Raising a lower bound with T1 and T2 operators, a few at a time: 5 electrons in 5 orbitals of the radical [O]SCl

The radical ClOS (SMILES [O]SCl). Bond lengths in Å: O–S 1.45. We keep 5 electrons in 5 localized ROHF/cc-pVDZ orbitals of the doublet, and freeze the other 36. Filled in the mean field: 1 = sp(O), 2 = π(O–S). Half filled: 3 = π*(O–S). Empty: 4 = outer π(O–S), 5 = outer sp(O). Outer orbitals lie beyond the valence shells.

Let a_p and b_p remove an up and a down electron from orbital p, and E_pq = a_p†a_q + b_p†b_q. Then H = Σ h_pq E_pq + ½ Σ (pq|rs) (E_pq E_rs − δ_qr E_ps) is defined by these rounded integrals, with h_pq = h_qp and (pq|rs) = (qp|rs) = (rs|pq). Any others are set to zero. That can drop small repulsion integrals, apart from their mean field, which we add to h. With that and the rounding, this H is only a model of the active space. Energies are in millihartree.
h11 = −3246, h22 = −2410, h33 = −2106, h44 = −1338, h55 = −1202, h15 = 453, h23 = −521, h24 = 278, h34 = 409
(11|11) = 879, (11|22) = 495, (11|33) = 493, (11|44) = 561, (11|55) = 701, (22|22) = 487, (22|33) = 460, (22|44) = 475, (22|55) = 428, (33|33) = 457, (33|44) = 460, (33|55) = 423, (44|44) = 510, (44|55) = 484, (55|55) = 607
(12|12) = 50, (13|13) = 65, (14|14) = 36, (15|15) = 141, (23|23) = 154, (24|24) = 72, (25|25) = 18, (34|34) = 100, (35|35) = 23, (45|45) = 54
(11|15) = −207, (11|23) = 223, (11|24) = −117, (11|34) = −175, (22|15) = −88, (22|23) = 69, (22|24) = −51, (22|34) = −70, (33|15) = −96, (33|23) = 61, (33|24) = −75, (33|34) = −64, (44|15) = −122, (44|23) = 116, (44|24) = −78, (44|34) = −103, (55|15) = −134, (55|23) = 166, (55|24) = −83, (55|34) = −126
(12|13) = 56, (12|14) = −32, (12|25) = −15, (12|35) = −20, (12|45) = 47, (13|14) = −37, (13|25) = −19, (13|35) = −22, (13|45) = 54, (14|25) = 24, (14|35) = 27, (14|45) = −30, (15|23) = −77, (15|24) = 69, (15|34) = 86, (23|24) = −44, (23|34) = −104, (24|34) = 51, (25|35) = 18, (25|45) = −15, (35|45) = −18

E₀ is the lowest energy of this finite-basis H for 5 electrons with total spin 1/2. ⟨H⟩ is linear in the moments γ_pq = ⟨E_pq⟩ and Γ(pq|rs) = ⟨E_pq E_rs⟩ − δ_qr γ_ps, the spin-free one- and two-electron reduced density matrices (RDMs). As H is real, we can take the state to be real, with γ_pq = γ_qp and Γ(pq|rs) = Γ(rs|pq) = Γ(qp|sr). Minimizing ⟨H⟩ over all values of the moments that meet a chosen set of necessary conditions is a semidefinite program, and gives a lower bound (the variational 2-RDM method, or bootstrap).

Our operators are the excitations E_pq, the triplet excitations M_pq = √6 b_p†a_q, the singlet pairs S_pq = b_q a_p + b_p a_q, the triplet pairs T_pq = √6 a_q a_p, the hole pairs S† and T†, and c_p = √2 a_p and c†. The square roots only clear fractions. Averaging a state over all directions of its spin leaves γ and Γ unchanged, so we always do so, for trial states too. Then γ and Γ determine the averages of our operators' products, through ⟨a_p†a_q⟩ = γ_pq/2, ⟨a_p†b_r†b_s a_q⟩ = [2Γ(pq|rs) + Γ(ps|rq)]/6 and ⟨a_p†a_r†a_s a_q⟩ = [Γ(pq|rs) − Γ(ps|rq)]/6, and the same with a and b exchanged.

The N-representability conditions that we impose are:
- Sum rules, two for the number of electrons and one for the total spin: Σ γ_pp = 5, Σ_r Γ(pq|rr) = 4γ_pq and Σ Γ(pq|qp) = −4.
- The square O†O has ⟨O†O⟩ ≥ 0 for every real combination O of the operators in a chosen basis, so that their moment matrix ⟨A†B⟩ is positive semidefinite. It has a block for each type of operator, and the constant 1 counts as type E. Complete blocks give the P (S, T), Q (S†, T†) and G (E, M) conditions.

For a cubic operator O, the three-body terms cancel in the anticommutator {O†, O} = O†O + OO†, which we take as its square. So ⟨{O†, O}⟩ ≥ 0 is one more condition on the same moments (Erdahl). Cubic operators in the basis get blocks of their own, with entries ⟨{A†, B}⟩. The blocks Ec and Ma hold the products E_pq c_r (spin 1/2) and M_pq a_r (spin 3/2), and if complete they give the T2 condition. Sc and Ta hold S_pq c_r (spin 1/2) and T_pq a_r (spin 3/2), and give T1. Not all are independent, as S_pq c_r + S_qr c_p + S_rp c_q = 0. As in the T2′ condition, block Ec can also take linear operators L′ and L″, through ⟨(O + L′)†(O + L′) + (O + L″)(O + L″)†⟩ ≥ 0. We still write this as ⟨{O†, O}⟩, counting L′ and L″ among O's terms and marking them, as in c1′ and c1″.

This H is small enough to diagonalize, so we do that first. To make a trial state, we take the main kets of the exact lowest state, and optimize and round their amplitudes. This trial state, which we don't normalize, gives an upper bound. In its kets, pq creates the singlet pair a_p†b_q† + a_q†b_p†, pp creates a_p†b_p†, and a lone p creates a_p†.
ψ = 1000|11 22 3⟩ − 38|22 55 3⟩ + 36|11 23 4⟩ − 34|11 34 2⟩ − 32|11 44 3⟩ − 25|11 33 4⟩ − 21|11 33 2⟩ + 20|11 44 2⟩ − 20|15 33 2⟩ − 15|15 22 4⟩ − 15|22 33 4⟩ − 15|22 35 1⟩ − 12|15 24 3⟩ − 12|22 44 3⟩ + 11|12 33 5⟩ + 11|22 45 1⟩ + 10|12 45 3⟩ + 7|11 55 2⟩ − 6|11 55 3⟩ − 4|15 22 3⟩ − 4|23 55 4⟩ + 2|15 33 4⟩ + 2|15 44 2⟩ + 2|33 55 4⟩ − 2|44 55 2⟩ + 2|44 55 3⟩
Its energy is U ≈ −8519.188, and its correlation energy, counted from its first ket, is 34. The orbitals hold 1.99, 1.99, 1.00, 0.01 and 0.01 electrons. By the gap we mean U minus the lower bound, and by a gain or loss a rise or fall of the lower bound. We also use E₀ to judge our progress and decide when to stop.

We start with every linear and quadratic operator in the basis. The bound is then −8523.23.

At each step we look for single operators or small groups that would rule out the current minimizer, and shortlist them, mainly by cheap estimates that use ψ. We try each candidate by solving again, and keep the one that raises the bound most per operator. Those that we show or work through are picked afterwards: the winner, and a sample that favours large gains and violations. Choices are made before rounding, and ties or very near ties are broken arbitrarily. Gains, losses and computed bounds follow from the rounded gaps, so a very small gain or loss shows as zero. Moments, matrix entries, weights and other diagnostics are each rounded from unrounded values, so they can disagree in the last digits, or show as zero when small. Numbers are computed in floating point unless they are called proved. Proved bounds are rounded outwards, and the windows between them come from the printed numbers, as do percentages. By the minimizer we mean the optimal moments, taken near their analytic centre if they aren't unique.

In tables, O combines the new operators, and perhaps some already in the basis, so that its square has a negative average at the minimizer.

Steps 1 to 3, showing only what we keep:
step | gap | add | O | ⟨{O†, O}⟩ | in ψ | gain
1 | 4.04 | S22c5, S24c1 | S24c1 − 0.5 S22c5 | −0.0072 | 0.0019 | 0.47
2 | 3.57 | S25c3 | S24c1 + 0.5 S25c3 − 0.4 S22c5 | −0.0034 | 0.0027 | 0.24
3 | 3.33 | S12c4 | S12c4 + 0.5 S22c5 − 0.5 S25c3 | −0.0041 | 0.0079 | 0.24

The dual solution is a certificate: it writes ⟨H⟩ as the bound plus nonnegative terms, such as weighted squares. A term's slack is its value in ψ, so the slacks add up to the gap and show where the bound, or ψ, falls short. In a tight certificate, an operator's square can therefore have a large weight only if the operator nearly annihilates ψ. A certificate's split into squares isn't unique, so squares that we quote in different places can come from different splits.

Step 4. The gap is 3.09. We try 33 candidates, and show 4.
Terms with most slack, taking at most one from each block: the square of E15 − 0.97 E11 + 0.9 E34 + 1.76 + … with weight 150 has 0.5; the square of T15 + 0.53 T34 + 0.47 T24 + … with weight 185 has 0.31; the square of S23† − 0.34 S22† + 0.18 S11† − 0.12 S15† + … with weight 132 has 0.27.
Gains from some candidates: S11c5 → 0.04; S22c4 → 0.05; S45c3 → 0.06; T13a5 and T23a4 → 0.26.
A larger group can help where its members can't. So when progress is slow, we may also add many of a block's operators at once, and repeatedly drop those that the certificate needs least. Of the groups along the way that are small enough for one step (never over 14) and keep over 15% of the gain that the pruning starts with, we take the one that gains most per operator. Blocks that are hardly violated or lack fewer than four operators are left out. A dash means that the operators added gain too little to be worth pruning, or that pruning left no such group. In block Ec the pruning starts from only 64 of the missing operators.
block | lowest eigenvalue if complete | missing operators | gain from all | group left by pruning | its gain | per operator
Ec | −0.012 | 135 | 2.99 | E12c3, E13c2, E15c5, E22c5, E23c1, E23c5, E24c5, E43c1, E43c5, E52c4, E53c4, E54c3, E55c1, c5″ | 0.48 | 0.034
Ma | −0.011 | 50 | 1.45 | M11a2, M13a5, M21a5, M22a3, M23a4, M31a5, M33a4, M41a5, M42a3, M42a4, M43a4, M51a4, M53a5, M54a5 | 0.82 | 0.059
Sc | −0.014 | 46 | 2.51 | S22c3, S22c4, S23c4, S34c2, S44c3 | 0.39 | 0.078
Ta | −0.0040 | 10 | 0.68 | T12a5, T13a5, T14a5, T23a4 | 0.65 | 0.16
We keep T12a5, T13a5, T14a5 and T23a4.

If a square averages to −v at the minimizer, forcing it up to zero should raise the bound by about kv²/2, where k is its stiffness. A new operator often gains more than that, since it allows other squares too. One extra solve gives the stiffness of every square: 1/k = gᵀ(∇²Φ)⁻¹g, where g is the gradient of that average with respect to the independent moments, and Φ = −μ Σ log det is the interior-point solver's barrier, summed over the blocks and scalar inequalities, at the central path's point with μ = gap/200.

Step 5. The gap is 2.441. We try 28 candidates, and show 10.
(a) The minimizer has Γ(22|44) = 0.009 (0.013 in ψ). For A = S24c1, B = S22c5, C = S25c3 and D = S34c1,
⟨{A†, A}⟩ = 4 − 2γ11 − 2γ22 − 2γ44 + Γ(11|22) + Γ(11|44) + 2Γ(22|44) + 2Γ(24|42) = 0.00788
⟨{A†, B}⟩ = 2Γ(15|42) = 0.01382, ⟨{B†, B}⟩ = 8 − 8γ22 − 4γ55 + 4Γ(22|22) + 4Γ(22|55) = 0.0283
⟨{A†, C}⟩ = Γ(13|45) = −0.00585, ⟨{B†, C}⟩ = 2γ23 − 2Γ(22|23) + 2Γ(25|53) = −0.00591, ⟨{C†, C}⟩ = 4 − 2γ22 − 2γ33 − 2γ55 + Γ(22|33) + 2Γ(22|55) + 2Γ(25|52) + Γ(33|55) = 0.0132
⟨{A†, D}⟩ = −2γ23 + Γ(11|23) + 2Γ(23|44) + 2Γ(24|43) = 0.00381, ⟨{B†, D}⟩ = 0, ⟨{C†, D}⟩ = −Γ(12|45) − Γ(15|42) = 0.0017, ⟨{D†, D}⟩ = 4 − 2γ11 − 2γ33 − 2γ44 + Γ(11|33) + Γ(11|44) + 2Γ(33|44) + 2Γ(34|43) = 0.0268
So O = A − 0.4B + 0.3C − 0.16D has ⟨{O†, O}⟩ = −0.00025, against 0.0020 in ψ.
Adding S34c1 would give the enlarged matrix the lowest eigenvalue −0.00083, whose eigenvector's square has stiffness 98000, which suggests a gain of 0.034. It gains 0.059.
(b) For A = S33c5 and B = S13c4,
⟨{A†, A}⟩ = 8 − 8γ33 − 4γ55 + 4Γ(33|33) + 4Γ(33|55) = 0.0032
⟨{A†, B}⟩ = 2Γ(13|45) = −0.0117, ⟨{B†, B}⟩ = 4 − 2γ11 − 2γ33 − 2γ44 + 2Γ(11|33) + Γ(11|44) + 2Γ(13|31) + Γ(33|44) = 0.013
So O = A + 0.7B has ⟨{O†, O}⟩ = −0.0068, against 0.0064 in ψ.
Adding S13c4 and S33c5 would give eigenvalue −0.0058 and stiffness 8700, so we expect 0.15. They gain 0.226, and separately they gain 0.065 and 0.002.
Gains from other candidates: M11a2 and M41a5 → 0.028; M12a5, M21a5 and M31a5 → 0.049; M41a5 → 0.002; S11c5 → 0.074; S13c4 → 0.065; S13c4, S33c5 and S34c1 → 0.295; S22c4 → 0.023; S45c3 → 0.047.
We keep S13c4 and S33c5. Since S13c4 takes an electron from the nearly empty outer π(O–S), and its adjoint puts an electron into the nearly full sp(O), both nearly annihilate ψ, and its square averages to only 0.017 there. The new certificate has S13c4 in the square of S24c1 − 0.54 S22c5 + 0.5 S33c5 + 0.47 S13c4 + …, with weight 66, and its cross terms with S13c4 supply 61 of the coefficient 108 of Γ(13|45) in ⟨H⟩.

Step 6. The gap is 2.215. We try 28 candidates, and show 10.
Terms with most slack: the square of E14 − 0.9 E13 + 0.73 E35 − 0.62 E54 + … with weight 157 has 0.32; the square of S23† + 0.26 S11† − 0.12 S22† − 0.12 S34† + … with weight 177 has 0.20; the square of M15 + 0.84 M24 + 0.65 M34 − 0.41 M23 + … with weight 80 has 0.19.
(a) The minimizer has Γ(11|55) = 0.0031 (0.0046 in ψ) and Γ(22|44) = 0.0095 (0.0125 in ψ). For A = S11c5 and B = S24c1,
⟨{A†, A}⟩ = 8 − 8γ11 − 4γ55 + 4Γ(11|11) + 4Γ(11|55) = 0.0006
⟨{A†, B}⟩ = −2Γ(12|54) − 2Γ(14|52) = 0.0067, ⟨{B†, B}⟩ = 4 − 2γ11 − 2γ22 − 2γ44 + Γ(11|22) + Γ(11|44) + 2Γ(22|44) + 2Γ(24|42) = 0.008
So O = A − 0.6B has ⟨{O†, O}⟩ = −0.0046, against 0.0010 in ψ.
Adding S11c5 would give eigenvalue −0.0047 and stiffness 11000, so we expect 0.12. It gains 0.105.
(b) The minimizer has γ24 = −0.008 (−0.002 in ψ; coefficient 556 in ⟨H⟩, counting every term with this moment) and Γ(23|34) = 0.114 (0.108 in ψ; coefficient −208 in ⟨H⟩). For A = S23c5, B = S34c1, C = S23c1 and D = S34c5,
⟨{A†, A}⟩ = 4 − 2γ22 − 2γ33 − 2γ55 + 2Γ(22|33) + Γ(22|55) + 2Γ(23|32) + Γ(33|55) = 0.0295
⟨{A†, B}⟩ = Γ(15|42) = 0.0068, ⟨{B†, B}⟩ = 4 − 2γ11 − 2γ33 − 2γ44 + Γ(11|33) + Γ(11|44) + 2Γ(33|44) + 2Γ(34|43) = 0.0258
⟨{A†, C}⟩ = −2γ15 + Γ(15|22) + Γ(15|33) = 0.010, ⟨{B†, C}⟩ = −2γ24 + Γ(11|24) + 2Γ(23|34) + 2Γ(24|33) = 0.210, ⟨{C†, C}⟩ = 4 − 2γ11 − 2γ22 − 2γ33 + Γ(11|22) + Γ(11|33) + 2Γ(22|33) + 2Γ(23|32) = 2.00
⟨{A†, D}⟩ = −2γ24 + 2Γ(23|34) + 2Γ(24|33) + Γ(24|55) = 0.226, ⟨{B†, D}⟩ = −2γ15 + Γ(15|33) + Γ(15|44) = −0.009, ⟨{C†, D}⟩ = Γ(15|24) = −0.07, ⟨{D†, D}⟩ = 4 − 2γ33 − 2γ44 − 2γ55 + 2Γ(33|44) + Γ(33|55) + 2Γ(34|43) + Γ(44|55) = 1.99
So O = A − B + 0.1C − 0.1D has ⟨{O†, O}⟩ = −0.0040, against 0.0035 in ψ.
Adding S23c1, S23c5, S34c1 and S34c5 would give eigenvalue −0.0060 and stiffness 27000, so we expect 0.49. They gain 0.505.
Gains from other candidates: M11a2 and M41a5 → 0.069; S22c1 → 0.038; S23c1, S34c1, S35c2 and S44c5 → 0.414; S25c4 → 0.012; S34c1 → 0.069; S35c4 → 0.003; S44c5 → 0.056; S55c1 → 0.063.
We keep S23c1, S23c5, S34c1 and S34c5. To see why S34c1 and S23c1 go together, note that S34c1|11 34 2⟩ = −2 S23c1|11 22 3⟩ and S34c1|11 23 4⟩ = S23c1|11 22 3⟩. In ψ, |11 34 2⟩, |11 23 4⟩ and |11 22 3⟩ have amplitudes −34, 36 and 1000, so they cancel in S34c1 − 0.1 S23c1. Its square averages to 0.0075 in ψ, against 0.030 for S34c1 alone. The new certificate has S23c1 in the square of S34c1 − 0.92 S23c5 − 0.68 S33c5 − 0.08 S23c1 + …, with weight 52.

Step 7. The gap is 1.710. We try 23 candidates.
As a check, we then solve for each operator not yet in block Sc, with these gains: S11c2 → 0.000; S11c3 → 0.000; S11c4 → 0.000; S11c5 → 0.064; S12c3 → 0.046; S12c5 → 0.000; S13c2 → 0.046; S13c5 → 0.000; S14c2 → 0.000; S14c3 → 0.000; S14c5 → 0.000; S15c2 → 0.000; S15c3 → 0.000; S15c4 → 0.000; S22c1 → 0.069; S22c3 → 0.000; S22c4 → 0.000; S23c4 → 0.000; S24c3 → 0.000; S24c5 → 0.005; S25c1 → 0.000; S25c4 → 0.103; S33c1 → 0.039; S33c2 → 0.000; S33c4 → 0.000; S34c2 → 0.000; S35c1 → 0.000; S35c2 → 0.000; S35c4 → 0.051; S44c1 → 0.031; S44c2 → 0.000; S44c3 → 0.000; S44c5 → 0.073; S45c1 → 0.000; S45c2 → 0.096; S45c3 → 0.051; S55c1 → 0.051; S55c2 → 0.000; S55c3 → 0.000; S55c4 → 0.000.
The best of these is also the best of our candidates. We keep S25c4, which takes three electrons from π(O–S), outer π(O–S) and outer sp(O). Since S25c4 takes an electron from the nearly empty outer sp(O), and its adjoint puts an electron into the nearly full π(O–S), both nearly annihilate ψ, and its square averages to only 0.011 there. The new certificate has S25c4 in the square of S23c5 − 0.99 S34c1 − 0.6 S24c1 + 0.4 S25c4 − 0.11 S25c3 + …, with weight 47, and its cross terms with S25c4 supply −41 of the coefficient −140 of Γ(22|34) in ⟨H⟩.

Step 8. The gap is 1.607. We try 23 candidates, and show 7.
Terms with most slack: the square of E14 + 0.87 E35 + 0.67 E25 − 0.48 E21 + … with weight 234 has 0.22; the square of S34c1 − 0.84 S33c5 − 0.77 S23c5 − 0.55 S24c1 + … with weight 51 has 0.16.
(a) The minimizer has γ23 = 0.012 (0.017 in ψ; coefficient −1042 in ⟨H⟩) and Γ(12|31) = −0.010 (−0.015 in ψ; coefficient 112 in ⟨H⟩). For A = M21a5, B = M31a5 and C = M12a5,
⟨{A†, A}⟩ = 3γ22 − 2Γ(11|22) + Γ(11|55) − Γ(12|21) − Γ(15|51) − 2Γ(22|55) − Γ(25|52) = 0.0005
⟨{A†, B}⟩ = 3γ23 − 2Γ(11|23) − Γ(12|31) − 2Γ(23|55) − Γ(25|53) = −0.0011, ⟨{B†, B}⟩ = 3γ33 − 2Γ(11|33) + Γ(11|55) − Γ(13|31) − Γ(15|51) − 2Γ(33|55) − Γ(35|53) = 0.0011
⟨{A†, C}⟩ = −3Γ(12|12) = −0.007, ⟨{B†, C}⟩ = −3Γ(12|13) = −0.007, ⟨{C†, C}⟩ = 3γ11 − 2Γ(11|22) − 2Γ(11|55) − Γ(12|21) − Γ(15|51) + Γ(22|55) − Γ(25|52) = 0.044
So O = A + 0.9B + 0.3C has ⟨{O†, O}⟩ = −0.0046, against 0.0022 in ψ.
Adding M12a5, M21a5 and M31a5 would give eigenvalue −0.0026 and stiffness 28000, so we expect 0.095. They gain 0.078, though none of them helps alone.
(b) The minimizer has γ55 = 0.0083 (0.0074 in ψ) and Γ(11|55) = 0.00427 (0.00460 in ψ). For A = S11c5, B = S24c1 and C = S34c5,
⟨{A†, A}⟩ = 8 − 8γ11 − 4γ55 + 4Γ(11|11) + 4Γ(11|55) = 0.0026
⟨{A†, B}⟩ = −2Γ(12|54) − 2Γ(14|52) = 0.0052, ⟨{B†, B}⟩ = 4 − 2γ11 − 2γ22 − 2γ44 + Γ(11|22) + Γ(11|44) + 2Γ(22|44) + 2Γ(24|42) = 0.007
⟨{A†, C}⟩ = 4Γ(13|14) = 0.079, ⟨{B†, C}⟩ = Γ(15|23) = 0.05, ⟨{C†, C}⟩ = 4 − 2γ33 − 2γ44 − 2γ55 + 2Γ(33|44) + Γ(33|55) + 2Γ(34|43) + Γ(44|55) = 1.99
So O = A − 0.4B − 0.03C has ⟨{O†, O}⟩ = −0.0022, against 0.00071 in ψ.
Adding S11c5 would give eigenvalue −0.0029 and stiffness 13000, so we expect 0.055. It gains 0.072.
Gains from other candidates: S14c5 and S33c4 → 0.002; S22c1 → 0.067; S44c5 → 0.073; S45c2 → 0.027; S55c1 → 0.078.
We keep S55c1, which takes three electrons from sp(O) and outer sp(O). The new certificate has S55c1 in the square of S55c1 + 0.54 S33c5 + 0.36 S13c4 + 0.23 S23c5 + …, with weight 24, and its cross terms with S55c1 supply −22 of the coefficient −40 of Γ(12|53) in ⟨H⟩.

Step 9. The gap is 1.529. We try 22 candidates, and show 8.
(a) The minimizer has γ55 = 0.0080 (0.0074 in ψ) and Γ(11|55) = 0.0040 (0.0046 in ψ). For A = S55c1 and B = S24c5,
⟨{A†, A}⟩ = 8 − 4γ11 − 8γ55 + 4Γ(11|55) + 4Γ(55|55) = 0.0013
⟨{A†, B}⟩ = −2Γ(12|54) − 2Γ(14|52) = 0.0044, ⟨{B†, B}⟩ = 4 − 2γ22 − 2γ44 − 2γ55 + 2Γ(22|44) + Γ(22|55) + 2Γ(24|42) + Γ(44|55) = 0.0073
So O = A − 0.5B has ⟨{O†, O}⟩ = −0.0013, against 0.0014 in ψ.
Adding S24c5 would give eigenvalue −0.0022 and stiffness 25000, so we expect 0.061. It gains 0.073.
(b) The minimizer has γ55 = 0.0080 (0.0074 in ψ) and Γ(11|55) = 0.0040 (0.0046 in ψ). For A = S11c5, B = S22c5 and C = S34c5,
⟨{A†, A}⟩ = 8 − 8γ11 − 4γ55 + 4Γ(11|11) + 4Γ(11|55) = 0.0024
⟨{A†, B}⟩ = 4Γ(12|12) = 0.0096, ⟨{B†, B}⟩ = 8 − 8γ22 − 4γ55 + 4Γ(22|22) + 4Γ(22|55) = 0.033
⟨{A†, C}⟩ = 4Γ(13|14) = 0.069, ⟨{B†, C}⟩ = 4Γ(23|24) = 0.08, ⟨{C†, C}⟩ = 4 − 2γ33 − 2γ44 − 2γ55 + 2Γ(33|44) + Γ(33|55) + 2Γ(34|43) + Γ(44|55) = 1.99
So O = A − 0.2B − 0.03C has ⟨{O†, O}⟩ = −0.0015, against 0.0011 in ψ.
Adding S11c5 would give eigenvalue −0.0036 and stiffness 13000, so we expect 0.084. It gains 0.119.
(c) The minimizer has γ23 = 0.011 (0.017 in ψ; coefficient −1042 in ⟨H⟩) and Γ(12|31) = −0.010 (−0.015 in ψ; coefficient 112 in ⟨H⟩). For A = M21a5, B = M31a5 and C = M12a5,
⟨{A†, A}⟩ = 3γ22 − 2Γ(11|22) + Γ(11|55) − Γ(12|21) − Γ(15|51) − 2Γ(22|55) − Γ(25|52) = 0.0016
⟨{A†, B}⟩ = 3γ23 − 2Γ(11|23) − Γ(12|31) − 2Γ(23|55) − Γ(25|53) = −0.0012, ⟨{B†, B}⟩ = 3γ33 − 2Γ(11|33) + Γ(11|55) − Γ(13|31) − Γ(15|51) − 2Γ(33|55) − Γ(35|53) = 0.0021
⟨{A†, C}⟩ = −3Γ(12|12) = −0.0072, ⟨{B†, C}⟩ = −3Γ(12|13) = −0.0066, ⟨{C†, C}⟩ = 3γ11 − 2Γ(11|22) − 2Γ(11|55) − Γ(12|21) − Γ(15|51) + Γ(22|55) − Γ(25|52) = 0.044
So O = A + 0.9B + 0.3C has ⟨{O†, O}⟩ = −0.0028, against 0.0022 in ψ.
Adding M12a5, M21a5 and M31a5 would give eigenvalue −0.0014 and stiffness 34000, so we expect 0.033. They gain 0.037, though none of them helps alone.
Gains from other candidates: S13c2 → 0.028; S22c4, S23c4 and S33c2 → 0.000; S33c1 → 0.029; S35c4 → 0.062; S44c5 → 0.069.
We keep S11c5, which takes three electrons from sp(O) and outer sp(O). Note that (S11c5)†|22 33 4⟩ = −2 (S34c5)†|11 22 3⟩. These kets have amplitudes −15 and 1000 in ψ, so they cancel in the adjoint of S11c5 − 0.03 S34c5. Its square averages to 0.0018 in ψ, against 0.0036 for S11c5 alone. The new certificate has S11c5 in the square of S11c5 − 0.53 S34c1 − 0.52 S24c1 + 0.33 S23c5 + …, with weight 43.

Step 10. The gap is 1.410. We try 21 candidates, and show 9.
add | lowest eigenvector of the enlarged matrix | eigenvalue −v | eigenvector's square in ψ | k | kv²/2 | gain
M11a5, M21a3, M21a4 | 0.9 M11a5 − 0.3 M21a4 + 0.2 M21a3 | −0.0012 | 0.0016 | 76000 | 0.055 | 0.070
M11a5, M21a4 | M11a5 − 0.3 M21a4 | −0.00065 | 0.0018 | 66000 | 0.014 | 0.020
S13c2 | 0.6 S23c5 + 0.5 S13c4 + 0.4 S24c1 + 0.03 S13c2 + … | −0.00055 | 0.0011 | 180000 | 0.027 | 0.045
S24c5 | 0.7 S55c1 − 0.5 S24c5 − 0.4 S23c5 + 0.2 S11c5 + … | −0.0019 | 0.00082 | 45000 | 0.081 | 0.088
S33c1 | 0.5 S23c5 + 0.5 S33c1 − 0.3 S33c5 − 0.3 S22c5 + … | −0.0028 | 0.0025 | 6700 | 0.026 | 0.064
S44c1 | 0.7 S55c1 + 0.4 S24c1 + 0.4 S33c5 − 0.2 S44c1 + … | −0.0016 | 0.00024 | 43000 | 0.055 | 0.085
S44c5 | 0.6 S11c5 + 0.5 S34c1 − 0.4 S23c5 + 0.013 S44c5 + … | −0.00067 | 0.00082 | 120000 | 0.027 | 0.043
S45c2 | 0.6 S55c1 + 0.4 S45c2 − 0.4 S23c5 + 0.3 S25c4 + … | −0.0017 | 0.00068 | 64000 | 0.092 | 0.088
S45c3 | 0.5 S33c5 − 0.5 S34c1 + 0.5 S13c4 + 0.03 S45c3 + … | −0.00070 | 0.0010 | 240000 | 0.059 | 0.086
We keep S24c5, which takes three electrons from π(O–S), outer π(O–S) and outer sp(O).

Step 11. The gap is 1.322. We try 20 candidates, and show 9.
(a) The minimizer has γ55 = 0.0081 (0.0074 in ψ) and Γ(11|55) = 0.00436 (0.00460 in ψ). For A = S11c5, B = S23c5, C = S34c5 and D = S44c5,
⟨{A†, A}⟩ = 8 − 8γ11 − 4γ55 + 4Γ(11|11) + 4Γ(11|55) = 0.00340
⟨{A†, B}⟩ = 4Γ(12|13) = 0.00931, ⟨{B†, B}⟩ = 4 − 2γ22 − 2γ33 − 2γ55 + 2Γ(22|33) + Γ(22|55) + 2Γ(23|32) + Γ(33|55) = 0.0333
⟨{A†, C}⟩ = 4Γ(13|14) = 0.0657, ⟨{B†, C}⟩ = −2γ24 + 2Γ(23|34) + 2Γ(24|33) + Γ(24|55) = 0.227, ⟨{C†, C}⟩ = 4 − 2γ33 − 2γ44 − 2γ55 + 2Γ(33|44) + Γ(33|55) + 2Γ(34|43) + Γ(44|55) = 1.99
⟨{A†, D}⟩ = 4Γ(14|14) = −0.1012, ⟨{B†, D}⟩ = 4Γ(24|34) = −0.072, ⟨{C†, D}⟩ = −4γ34 + 4Γ(34|44) + 2Γ(34|55) = −0.01, ⟨{D†, D}⟩ = 8 − 8γ44 − 4γ55 + 4Γ(44|44) + 4Γ(44|55) = 7.89
So O = A − 0.13B − 0.02C + 0.01D has ⟨{O†, O}⟩ = −0.00015, against 0.00062 in ψ.
Adding S44c5 would give eigenvalue −0.00082 and stiffness 100000, so we expect 0.034. It gains 0.058.
(b) The minimizer has Γ(12|31) = −0.008 (−0.015 in ψ; coefficient 112 in ⟨H⟩) and Γ(12|45) = −0.0086 (−0.0077 in ψ; coefficient 94 in ⟨H⟩). For A = M11a5, B = M21a4 and C = M32a5,
⟨{A†, A}⟩ = 3γ11 − 3Γ(11|11) − Γ(11|55) − 2Γ(15|51) = 0.0024
⟨{A†, B}⟩ = −2Γ(12|45) − Γ(15|42) = 0.0104, ⟨{B†, B}⟩ = 3γ22 − 2Γ(11|22) + Γ(11|44) − Γ(12|21) − Γ(14|41) − 2Γ(22|44) − Γ(24|42) = 0.038
⟨{A†, C}⟩ = −Γ(11|23) − 2Γ(12|31) = −0.0034, ⟨{B†, C}⟩ = 0, ⟨{C†, C}⟩ = 3γ33 − 2Γ(22|33) + Γ(22|55) − Γ(23|32) − Γ(25|52) − 2Γ(33|55) − Γ(35|53) = 0.02
So O = A − 0.3B + 0.1C has ⟨{O†, O}⟩ = −0.00090, against 0.0017 in ψ.
Adding M11a5, M21a4 and M32a5 would give eigenvalue −0.00080 and stiffness 59000, so we expect 0.019. They gain 0.024, though none of them helps alone.
Gains from other candidates: M11a5 and M21a4 → 0.005; S13c2 → 0.048; S22c1 → 0.086; S33c1 → 0.047; S35c4 → 0.081; S44c1 → 0.087; S45c3 → 0.081.
We keep S44c1, which takes three electrons from sp(O) and outer π(O–S). The new certificate has S44c1 in the square of S24c1 + 0.46 S13c4 + 0.42 S24c5 − 0.2 S44c1 + …, with weight 66.

Step 12. The gap is 1.235. We try 22 candidates, and show 8.
add | eigenvector | −v | in ψ | k | kv²/2 | gain
M11a5, M21a4 | M11a5 − 0.3 M21a4 | −0.00044 | 0.0018 | 65000 | 0.006 | 0.009
M11a5, M21a4, M32a5 | M11a5 − 0.3 M21a4 + 0.1 M32a5 | −0.00091 | 0.0014 | 63000 | 0.026 | 0.033
S13c5, S14c5 | 0.8 S14c5 − 0.5 S13c5 | −0.00074 | 0.0013 | 41000 | 0.011 | 0.013
S13c5, S14c5, S25c1 | 0.8 S14c5 − 0.5 S13c5 − 0.3 S25c1 | −0.00089 | 0.0011 | 35000 | 0.014 | 0.016
S22c1 | 0.5 S24c1 − 0.4 S55c1 − 0.4 S34c1 + 0.016 S22c1 + … | −0.0010 | 0.0010 | 50000 | 0.025 | 0.049
S33c1 | 0.6 S23c5 − 0.4 S55c1 − 0.4 S34c1 + 0.3 S33c1 + … | −0.0010 | 0.0012 | 12000 | 0.006 | 0.014
S35c4 | 0.5 S34c1 − 0.5 S33c5 − 0.4 S13c4 + 0.03 S35c4 + … | −0.00060 | 0.00093 | 260000 | 0.047 | 0.075
S45c3 | 0.5 S34c1 − 0.5 S33c5 − 0.4 S13c4 − 0.03 S45c3 + … | −0.00060 | 0.00093 | 260000 | 0.047 | 0.075
We keep S35c4, which takes three electrons from π*(O–S), outer π(O–S) and outer sp(O).

Step 13. The gap is 1.160. We try 22 candidates, and show 10.
Terms with most slack: the square of S23c5 + 0.82 S13c4 − 0.76 S34c1 + 0.73 S33c5 + … with weight 62 has 0.17; the square of E35 − 0.65 E21 − 0.56 E45 + 0.54 E25 + … with weight 206 has 0.17; the square of M15 + 0.7 M24 + 0.4 M34 − 0.21 M23 + … with weight 114 has 0.09.
(a) The minimizer has Γ(15|51) = 0.0025 (0.0021 in ψ; coefficient 141 in ⟨H⟩) and Γ(12|45) = −0.0082 (−0.0077 in ψ; coefficient 94 in ⟨H⟩). For A = M11a5, B = M21a4 and C = M21a3,
⟨{A†, A}⟩ = 3γ11 − 3Γ(11|11) − Γ(11|55) − 2Γ(15|51) = 0.0020
⟨{A†, B}⟩ = −2Γ(12|45) − Γ(15|42) = 0.0098, ⟨{B†, B}⟩ = 3γ22 − 2Γ(11|22) + Γ(11|44) − Γ(12|21) − Γ(14|41) − 2Γ(22|44) − Γ(24|42) = 0.038
⟨{A†, C}⟩ = −2Γ(12|35) − Γ(15|32) = −0.0026, ⟨{B†, C}⟩ = Γ(11|34) − Γ(13|41) − 2Γ(22|34) − Γ(23|42) = 0.003, ⟨{C†, C}⟩ = 3γ22 − 2Γ(11|22) + Γ(11|33) − Γ(12|21) − Γ(13|31) − 2Γ(22|33) − Γ(23|32) = 0.02
So O = A − 0.3B + 0.1C has ⟨{O†, O}⟩ = −0.0010, against 0.0017 in ψ.
Adding M11a5, M21a3 and M21a4 would give eigenvalue −0.0010 and stiffness 77000, so we expect 0.039. They gain 0.045, though none of them helps alone.
(b) The minimizer has γ55 = 0.0079 (0.0074 in ψ) and Γ(11|55) = 0.0042 (0.0046 in ψ). For A = S11c5, B = S23c5, C = S34c5 and D = S44c5,
⟨{A†, A}⟩ = 8 − 8γ11 − 4γ55 + 4Γ(11|11) + 4Γ(11|55) = 0.00345
⟨{A†, B}⟩ = 4Γ(12|13) = 0.00935, ⟨{B†, B}⟩ = 4 − 2γ22 − 2γ33 − 2γ55 + 2Γ(22|33) + Γ(22|55) + 2Γ(23|32) + Γ(33|55) = 0.032
⟨{A†, C}⟩ = 4Γ(13|14) = 0.0693, ⟨{B†, C}⟩ = −2γ24 + 2Γ(23|34) + 2Γ(24|33) + Γ(24|55) = 0.222, ⟨{C†, C}⟩ = 4 − 2γ33 − 2γ44 − 2γ55 + 2Γ(33|44) + Γ(33|55) + 2Γ(34|43) + Γ(44|55) = 1.99
⟨{A†, D}⟩ = 4Γ(14|14) = −0.0986, ⟨{B†, D}⟩ = 4Γ(24|34) = −0.069, ⟨{C†, D}⟩ = −4γ34 + 4Γ(34|44) + 2Γ(34|55) = −0.01, ⟨{D†, D}⟩ = 8 − 8γ44 − 4γ55 + 4Γ(44|44) + 4Γ(44|55) = 7.89
So O = A − 0.1B − 0.02C + 0.01D has ⟨{O†, O}⟩ = −0.00023, against 0.00059 in ψ.
Adding S44c5 would give eigenvalue −0.0010 and stiffness 83000, so we expect 0.042. It gains 0.089.
Gains from other candidates: M11a5, M21a4 and M32a5 → 0.036; S12c3 → 0.030; S12c5, S13c5 and S14c5 → 0.019; S12c5, S13c5 and S25c1 → 0.025; S12c5 and S25c1 → 0.004; S13c5 and S25c1 → 0.001; S22c1 → 0.045; S33c1 → 0.035.
We keep S44c5, which takes three electrons from outer π(O–S) and outer sp(O).

Step 14. The gap is 1.071. We try 20 candidates, and show 7.
add | eigenvector | −v | in ψ | k | kv²/2 | gain
M11a2, M11a3, M52a5 | 0.8 M11a2 − 0.5 M52a5 + 0.3 M11a3 | −0.000046 | 0.0017 | 58000 | <0.001 | 0.000
M11a5, M21a3, M21a4 | M11a5 − 0.2 M21a4 + 0.1 M21a3 | −0.0011 | 0.0015 | 77000 | 0.047 | 0.053
M11a5, M21a4 | M11a5 − 0.2 M21a4 | −0.00067 | 0.0018 | 61000 | 0.014 | 0.018
M11a5, M21a4, M32a5 | M11a5 − 0.2 M21a4 + 0.1 M32a5 | −0.0011 | 0.0014 | 60000 | 0.036 | 0.045
S12c3 | 0.7 S23c5 + 0.5 S13c4 − 0.3 S34c1 − 0.03 S12c3 + … | −0.00063 | 0.0013 | 120000 | 0.024 | 0.051
S13c2 | 0.7 S23c5 + 0.5 S13c4 − 0.3 S34c1 + 0.03 S13c2 + … | −0.00063 | 0.0013 | 120000 | 0.024 | 0.051
S33c1 | 0.6 S23c5 − 0.4 S33c5 + 0.4 S33c1 − 0.3 S12c4 + … | −0.0020 | 0.0020 | 19000 | 0.038 | 0.054
We keep S33c1, which takes three electrons from sp(O) and π*(O–S).

Step 15. The gap is 1.017. We try 22 candidates, and show 6.
add | eigenvector | −v | in ψ | k | kv²/2 | gain
M11a5, M21a3, M21a4 | M11a5 − 0.2 M21a4 + 0.1 M21a3 | −0.00090 | 0.0015 | 76000 | 0.031 | 0.034
M11a5, M21a4, M32a5 | M11a5 − 0.2 M21a4 + 0.1 M32a5 | −0.0010 | 0.0014 | 61000 | 0.031 | 0.031
S12c3 | 0.7 S23c5 + 0.5 S13c4 − 0.3 S34c1 − 0.03 S12c3 + … | −0.00064 | 0.00084 | 250000 | 0.051 | 0.076
S13c2 | 0.7 S23c5 + 0.5 S13c4 − 0.3 S34c1 + 0.03 S13c2 + … | −0.00064 | 0.00084 | 260000 | 0.053 | 0.076
S13c5, S14c5 | 0.8 S14c5 − 0.6 S13c5 | −0.00084 | 0.0014 | 37000 | 0.013 | 0.013
S22c1 | 0.5 S55c1 + 0.4 S34c1 − 0.4 S24c1 − 0.015 S22c1 + … | −0.00081 | 0.00050 | 71000 | 0.023 | 0.034
We keep S12c3, which takes three electrons from sp(O), π(O–S) and π*(O–S).

Step 16, showing only what we keep:
step | gap | add | O | ⟨{O†, O}⟩ | in ψ | gain
16 | 0.941 | S22c1 | S55c1 + 0.32 S34c1 − 0.32 S44c1 + 0.2 S33c5 − 0.04 S23c1 − 0.01 S22c1 | −0.00010 | 0.00061 | 0.030

Step 17. The gap is 0.911. We try 25 candidates, and show 6.
Slack in each block or other part of the certificate, leaving out any that rounds to zero: E 0.32, M 0.09, S 0.07, S† 0.08, Sc 0.28, Ta 0.07.
Gains from some candidates: M11a5, M21a3 and M21a4 → 0.047; M11a5, M21a4 and M41a3 → 0.035; S11c4, S12c5 and S25c1 → 0.059; S11c4, S13c5 and S14c5 → 0.026; S11c4, S15c2 and S25c1 → 0.059; S13c5 and S14c5 → 0.014.
We again add many operators at once and prune them. In block Ec the pruning starts from only 64 of the missing operators.
block | lowest eigenvalue if complete | missing operators | gain from all | group left by pruning | its gain | per operator
Ec | −0.0031 | 135 | 0.810 | E11c3, E11c4, E12c5, E13c1, E14c1, E21c5, E22c4, E24c2, E25c1, E31c5, E41c5, E45c5, E53c5, c4″ | 0.066 | 0.0047
Ma | −0.0023 | 50 | 0.236 | M11a5, M12a5, M13a5, M21a3, M21a4, M23a4, M33a4, M41a5, M42a3, M42a4, M43a4, M51a4, M52a5, M53a5 | 0.068 | 0.0049
Sc | −0.0029 | 30 | 0.336 | S11c4, S12c5, S13c5, S14c5, S25c1, S55c3 | 0.141 | 0.024
We keep S11c4, S12c5, S13c5, S14c5, S25c1 and S55c3.

Step 18. The gap is 0.770. We try 31 candidates, and show 4.
Terms with most slack: the square of S23c5 + 0.59 S13c4 − 0.57 S34c1 + 0.54 S25c3 + … with weight 127 has 0.11; the square of E35 + 0.75 E25 − 0.57 E21 − 0.47 E45 + … with weight 138 has 0.10.
Gains from some candidates: M11a5, M21a4 and M32a5 → 0.000; S11c3 → 0.009; S11c3 and S45c1 → 0.027; S11c3, S45c1 and S55c2 → 0.035.
We again add many operators at once and prune them. In block Ec the pruning starts from only 64 of the missing operators.
block | lowest eigenvalue if complete | missing operators | gain from all | group left by pruning | its gain | per operator
Ec | −0.0018 | 135 | 0.669 | – | – | –
Ma | −0.0013 | 50 | 0.123 | M11a2, M11a3, M11a4, M12a5, M13a5, M51a3, M52a5, M53a5, M54a5 | 0.043 | 0.0048
Sc | −0.0014 | 24 | 0.195 | S11c3, S22c3, S22c4, S23c4, S33c4, S34c2, S35c1, S44c2, S44c3, S45c1, S55c2, S55c4 | 0.183 | 0.015
We keep S11c3, S22c3, S22c4, S23c4, S33c4, S34c2, S35c1, S44c2, S44c3, S45c1, S55c2 and S55c4.

At step 16 we also tried adding many operators at once and pruning them, but got no better small group. With 42 operators added, the bound is −8519.775 and the gap is 0.587. We stop here, after trying two more steps and undoing them, because they gain little per operator. The first one's best candidate, S11c2, would gain only 0.007. Adding many operators at once and pruning them gives no better small group.

To judge what completing one block would gain, we can add up kv²/2 over the negative eigenvectors that it would have at the last minimizer:
block | lowest eigenvalue | Σ kv²/2 | gain
Ec | −0.0016 | 0.54 | 0.487
Ma | −0.00054 | 0.033 | 0.040
Sc | −0.00023 | 0.006 | 0.012
Ta | 0 | 0 | 0.000
Completing every cubic block would leave a gap of 0.100.

Call an orbital full if it holds over 1.5 electrons in ψ, empty if under 0.5, and otherwise half-full. This is what the bound loses when a whole class of operators is taken out of the basis, leaving aside the constant and any linear operators:
block | takes electrons from | puts them into | operators | loss
Sc | full, full, half-full | – | 4 | 0.352
Sc | empty, full, full | – | 8 | 0.553
Sc | empty, full, half-full | – | 8 | 1.334
Sc | empty, empty, full | – | 8 | 0.406
Sc | full, full, full | – | 1 | 0.037
Sc | full, half-full, half-full | – | 1 | 0.045
Sc | empty, half-full, half-full | – | 2 | 0.403
Sc | empty, empty, half-full | – | 4 | 0.421
Sc | empty, empty, empty | – | 2 | 0.074
Ta | empty, full, full | – | 1 | 0.001
Ta | empty, full, half-full | – | 2 | 0.001
Ta | empty, empty, full | – | 1 | 0.001

The sum-of-squares certificate for the conditions that we chose, rounded to rational numbers and verified in exact arithmetic, proves E₀ ≥ −8519.776. These are some of its main squares:
weight | operator | slack
100 | S24c1 − 0.53 S22c5 + 0.33 S25c3 + 0.29 S34c1 + … | 0.05
84 | S23c5 − 0.56 S34c1 + 0.48 S25c3 + 0.4 S13c4 + … | 0.08
78 | S11c5 − 0.42 S34c1 + 0.33 S33c5 + 0.19 S25c3 + … | 0.01
57 | S13c5 − 0.61 S35c1 + 0.55 S23c4 + 0.41 S12c5 + … | 0.02
42 | S12c5 − 0.86 S25c1 + 0.78 S34c2 + 0.61 S22c4 + … | 0.02
25 | S34c1 − S33c5 + 0.45 S24c5 − 0.44 S13c4 + … | 0.02

With the trial state, we have proved −8519.776 ≤ E₀ ≤ −8519.188, a window of 0.588, or 1.7% of ψ's correlation energy. Our earlier diagonalization gave E₀ ≈ −8519.257, so the lower bound is off by 0.519 and the upper by 0.069.